Error bounds on the dipole moment μ_z of azetidine

Azetidine, C₃H₇N, has the SMILES C1CNC1, whose order numbers its heavy atoms. The conformer taken has these (x, y, z) in Å and their images under x → −x: C1 (0, −0.23, −0.96), C2 (−1.05, 0.02, 0.15), N3 (0, −0.22, 1.16), H on C1 (0, 0.45, −1.82), H on C1 (0, −1.26, −1.31), H on C2 (−1.43, 1.06, 0.13), H on C2 (−1.91, −0.66, 0.21), H on N3 (0, 0.42, 1.95). Ĥ is the Coulomb Hamiltonian of 8 electrons (24 more are frozen) in 8 orbitals: 9a′² 10a′² 5a″² 11a′² of Hartree–Fock (RHF) in cc-pVDZ, and the span of their 4 most occupied MP2 natural virtuals. Its rounded integrals define a finite-basis problem, not the continuum one. Energies are in mEh, with totals counted from E(RHF) = −172.092 Eh. The Fock levels are 9a′ −516 (44% on H), 10a′ −467 (28% on C1), 5a″ −450 (30% on C1), 11a′ −366 (69% on N3), 6a″ 572 (50% on C1), 12a′ 622 (43% on C1), 13a′ 690 (49% on C1) and 14a′ 931. Percentages are uncertified weights of orbitals on atoms (all H together) and, below, of vectors in excitations i → a of the RHF determinant (only the largest are listed).

ψ is the lowest of 924 ¹A′ states (in Cs), and A is the dipole moment μ_z, Σqz over all charges q, about the centre of nuclear charge (in D). Operators are projected on these states. Enclose ⟨A⟩ in ψ from the means E, a and standard deviations σ, Δ of Ĥ, A in trial states φ: configuration interaction with at most a given number of unpaired electrons, the seniority. A sharp floor under the second level may be used. Bounds are rounded outwards. Widths are taken from the printed bounds; other table entries, intermediate steps and diagnostics use unrounded values.

As an exception, ratios quoted in the text come from the printed numbers. Bounds on sin θ and the margin after ± are rounded up, and the worst-case cos θ down.

The one-electron matrix of A has the rounded eigenvalues −4.63, −3.77, −0.15, 0.11, 3.1, 3.75, 4.48, 6.47, and the frozen electrons add −4.76. Filling the unrounded ones from either end with 4 pairs gives A₋ = −21.7 ≤ A ≤ A₊ = 30.9. Shell by shell, RHF gives −4.762 (frozen electrons) + 2×3.786 (9a′) + 2×0.706 (10a′) + 2×1.121 (5a″) − 2×3.484 (11a′) ≈ −0.50. The determinant's Δ² = 2×2.07² (5a″ → 6a″) + 2×1.21² (9a′ → 12a′) + 2×1.15² (10a′ → 13a′) + 2×0.866² (9a′ → 13a′) + 2×0.804² (11a′ → 12a′) + 2×0.463² (11a′ → 14a′) + … ≈ 4.24², and its σ² = 220² is 23% 11a′² → 14a′², 12% 5a″² → 6a″² and 12% 10a′ 5a″ → 6a″ 13a′. The second ¹A′ level (89% 11a′ → 12a′), rounded down, is β = 675. A verified Cholesky factorization of Ĥ − β plus a rank-one term proves that only ψ lies below it (this step needs the whole matrix, and is not timed below).

Write ψ = φ cos θ + χ sin θ, with χ ⊥ φ. Any admixture of levels above β adds to the spread of φ's energy, so (Temple, Eckart) tan θ ≤ σ/(β − E), which for seniority 0 is 140.7/(675 + 16.1): at worst, sin θ = 0.1995 and cos θ = 0.9798. If B ⪰ 0 has mean b in φ, Cauchy–Schwarz gives ⟨B⟩ ≥ ⟨ψ|B|φ⟩²/b ≥ (b cos θ − Δ sin θ)²/b for a positive bracket (Weinhold). Here a = −0.48 and Δ = 4.096. For B = A + 21.7 the bracket is 21.22×0.9798 − 4.096×0.1995 = 19.97, so ⟨A⟩ ≥ −21.7 + 19.97²/21.22 ≈ −3. For B = 30.9 − A the bracket is 31.38×0.9798 − 4.096×0.1995 = 29.93, so ⟨A⟩ ≤ 30.9 − 29.93²/31.38 ≈ 2.4. Without Δ, the bound a ± (A₊ − A₋) sin θ = −0.48 ± 10.5 is 4.0 times as wide.

The same steps for each trial state, with the milliseconds taken to find it, give:
φ | dimension | ms | E | σ | a | Δ | sin θ ≤ | lower | upper
RHF | 1 | <0.1 | 0.0 | 220 | −0.50 | 4.24 | 0.310 | −5.0 | 5.0
seniority 0 | 70 | 0.4 | −16.1 | 141 | −0.48 | 4.10 | 0.200 | −2.9 | 2.4
seniority 2 | 390 | 7 | −19.9 | 111 | −0.45 | 4.09 | 0.159 | −2.3 | 1.6
seniority 4 | 750 | 46 | −27.0 | 8.69 | −0.42 | 4.06 | 0.0124 | −0.53 | −0.31
seniority 6 | 910 | 80 | −27.0 | 1.84 | −0.419 | 4.06 | 0.00262 | −0.441 | −0.397

The RHF value, −0.5024, is first excluded by seniority 6, and that proves that correlation in this space raises ⟨A⟩ by 0.061 to 0.106 D. ⟨A⟩ is negative, as seniority 4 is the first to prove. The width at seniority 6 is 53% of 0.0836, the distance from RHF's −0.5024 to the uncertified true −0.4188.

Diagonalization (uncertified) gives E₀ = −27.03 and ⟨A⟩ = −0.4188, and locates the slack. For some of the trial states, the table compares the bound on sin θ that an exact E₀ would allow with the true value, and then shows what the error χ is made of and how much it changes ⟨A⟩:
φ | E − E₀ | Eckart's √((E − E₀)/(β − E₀)) | true sin θ | χ | unsigned cosine of χ and (A − a)φ | linear term, sin 2θ ⟨χ, Aφ⟩ | ⟨A⟩ − a
seniority 0 | 11 | 0.13 | 0.079 | 97% doubles | 0.081 | 0.052 | 0.064
seniority 2 | 7.1 | 0.11 | 0.065 | 98% doubles | 0.038 | 0.020 | 0.035
seniority 4 | 0.025 | 0.0060 | 0.0029 | 66% triples | 0.017 | −0.00041 | −0.00038
seniority 6 | 0.00095 | 0.0012 | 0.00052 | 99% quadruples | 0.00020 | 8.3×10⁻⁷ | 2.1×10⁻⁶

At seniority 2, the bound on sin θ is 2.4 times the truth: it allows for an error only 702 above E₀, while the root-mean-square excitation is 1730. For seniority 2, (A − a)φ is 98% singles and χ mainly doubles, and taking the two as parallel overstates the linear term 26-fold.

With seniority 6's sin θ ≤ 0.00262, other observables are bounded too:
observable | range | RHF | a | Δ | lower | upper
number of promoted electrons, the total occupation of the orbitals that RHF leaves empty | [0, 8] | 0 | 0.0308 | 0.248 | 0.0295 | 0.0322
spatial extent, Σr² over the 8 active electrons, about the centre of nuclear charge (in a₀²) | [46.9, 97.2] | 76.5 | 76.429 | 8.71 | 76.382 | 76.475